Charge transfer with five strictly correlated electrons on 9 sites of a triangular lattice

A finite lattice model has five electrons, at most one per site. Along two unit vectors at 60°, the sites are A (1,0), B (2,0), C (3,0), D (0,1), E (1,1), F (2,1), G (3,1), H (0,2), J (1,2):

   A B C
  D E F G
   H J

The Coulomb pair energy 120/r is rounded to w = 120, 69, 60, 45, 40 at squared distances r² = 1, 3, 4, 7, 9. For 0 ≤ x ≤ 0.8 the mean occupations are ρ = A 0.5, B 0.7, C 0.2 + x, D 0.4, E 0.8, F 1 − x, G 0.3, H 0.5, J 0.6. A plan is a mixture of configurations (lists of occupied sites) with these means, and V(x) is the least mean repulsion of any plan.

The pair energies are
    B   C   D   E   F   G   H   J
A 120  60 120 120  69  45  69  60
B     120  69 120 120  69  60  69
C          45  69 120 120  45  60
D             120  60  40 120  69
E                 120  60 120 120
F                     120  69 120
G                          45  69
H                             120

Lower bounds. For a potential u on the sites, let c be the least of repulsion minus summed u over the 126 configurations. Averaging over a plan gives V(x) ≥ c + Σ u_i ρ_i(x), a line of slope u_C − u_F. Each u below is optimal at the stated x, and a configuration that attains c is in brackets.
1. At x = 0, u = (74, 140, 24, 27, 191, 182, 0, 33, 90) has c = 852 − 495 = 357 (ABEGJ) and Σuρ = 555.9 − 158x, so V ≥ 912.9 − 158x.
2. At x = 0.8, u = (47, 122, 66, 3, 131, 108, 0, 9, 39) has c = 852 − 352 = 500 (ABCFH) and Σuρ = 364 − 42x, so V ≥ 864 − 42x.
3. Lines 1 and 2 cross at x ≈ 0.42, where u = (47, 145, 61, 0, 164, 155, 5, 38, 95) has c = 852 − 456 = 396 (ABEGJ) and Σuρ = 500.9 − 94x, so V ≥ 896.9 − 94x.
4. Lines 1 and 3 cross at x = 0.25, where u = (74, 172, 56, 27, 191, 182, 0, 33, 90) has c = 852 − 527 = 325 (ABEGJ) and Σuρ = 584.7 − 126x, so V ≥ 909.7 − 126x.
5. Lines 2 and 3 cross at x ≈ 0.63, where u = (39, 132, 72, 0, 150, 141, 15, 33, 81) has c = 783 − 357 = 426 (ABCHJ) and Σuρ = 456.9 − 69x, so V ≥ 882.9 − 69x.
6. Lines 3 and 5 cross at x = 0.56, where u = (47, 145, 71, 0, 164, 155, 15, 38, 95) has c = 852 − 466 = 386 (ABEGJ) and Σuρ = 505.9 − 84x, so V ≥ 891.9 − 84x.

Upper bounds. At both ends, and wherever the highest line changes, a plan attains it:
x = 0: 0.4 BDEFJ + 0.1 ABFGH + 0.1 ABFHJ + 0.1 ACEFH + 0.1 ACEFJ + 0.1 AEFGH + 0.1 BEFGH costs 0.4·987 + 0.1·786 + 0.1·876 + 0.1·861 + 0.1·918 + 0.1·837 + 0.1·903 = 912.9.
Lines 1 and 4, x = 3.2/32 = 0.1: 0.3 BDEFJ + 0.2 ACEFH + 0.1 ABFGH + 0.1 ABFHJ + 0.1 ACEFJ + 0.1 BDEGJ + 0.1 BEFGH costs 0.3·987 + 0.2·861 + 0.1·786 + 0.1·876 + 0.1·918 + 0.1·805 + 0.1·903 = 897.1.
Lines 4 and 3, x = 12.8/32 = 0.4: 0.3 ACEFH + 0.2 BCDEJ + 0.1 ABEGJ + 0.1 ABFHJ + 0.1 BCDFJ + 0.1 BDEGJ + 0.1 BEFGH costs 0.3·861 + 0.2·861 + 0.1·852 + 0.1·876 + 0.1·852 + 0.1·805 + 0.1·903 = 859.3.
Lines 3 and 6, x = 5/10 = 0.5: 0.3 ACEFH + 0.3 BCDEJ + 0.1 ABEGJ + 0.1 ABGHJ + 0.1 BCDFJ + 0.1 BEFGH costs 0.3·861 + 0.3·861 + 0.1·852 + 0.1·726 + 0.1·852 + 0.1·903 = 849.9.
Lines 6 and 5, x = 9/15 = 0.6: 0.4 BCDEJ + 0.3 ACEFH + 0.1 ABFGH + 0.1 ABGHJ + 0.1 BCEGJ costs 0.4·861 + 0.3·861 + 0.1·786 + 0.1·726 + 0.1·876 = 841.5.
Lines 5 and 2, x = 18.9/27 = 0.7: 0.4 BCDEJ + 0.2 ACEFH + 0.1 ABCHJ + 0.1 ABFGH + 0.1 ACEGJ + 0.1 BCEGH costs 0.4·861 + 0.2·861 + 0.1·783 + 0.1·786 + 0.1·783 + 0.1·828 = 834.6.
x = 0.8: 0.4 BCDEJ + 0.1 ABCFH + 0.1 ABCHJ + 0.1 ACEFH + 0.1 ACEGH + 0.1 ACEGJ + 0.1 BCEGH costs 0.4·861 + 0.1·852 + 0.1·783 + 0.1·861 + 0.1·753 + 0.1·783 + 0.1·828 = 830.4.
Mixing neighbouring plans attains it in between, so V is exact throughout. Its greatest sag below its end-to-end chord is 12.35, and relative to that the largest gap was 89% with 2 lines, 39% with 3, 15% with 4 and 4.9% with 5.

At a kink two potentials are optimal, so their difference stops a combination of counts n from fluctuating:
x | slope | in every optimal plan
0.1 | −158 → −126 | n(BC) = 1
0.4 | −126 → −94 | n(CGHJ) = 2
0.5 | −94 → −84 | n(CG) = 1
0.6 | −84 → −69 | 15n(C) + 14n(DG) + 9n(H) + 6n(A) + n(B) = 30, and also n(ABC) = 2
0.7 | −69 → −42 | 50n(A) + 45n(D) + 36n(C) + 32n(B) + 27n(G) + 23n(E) + 18n(H) + 9n(F) = 136
For any bias b between −158 and −126, V(x) − bx is least at x = 0.1.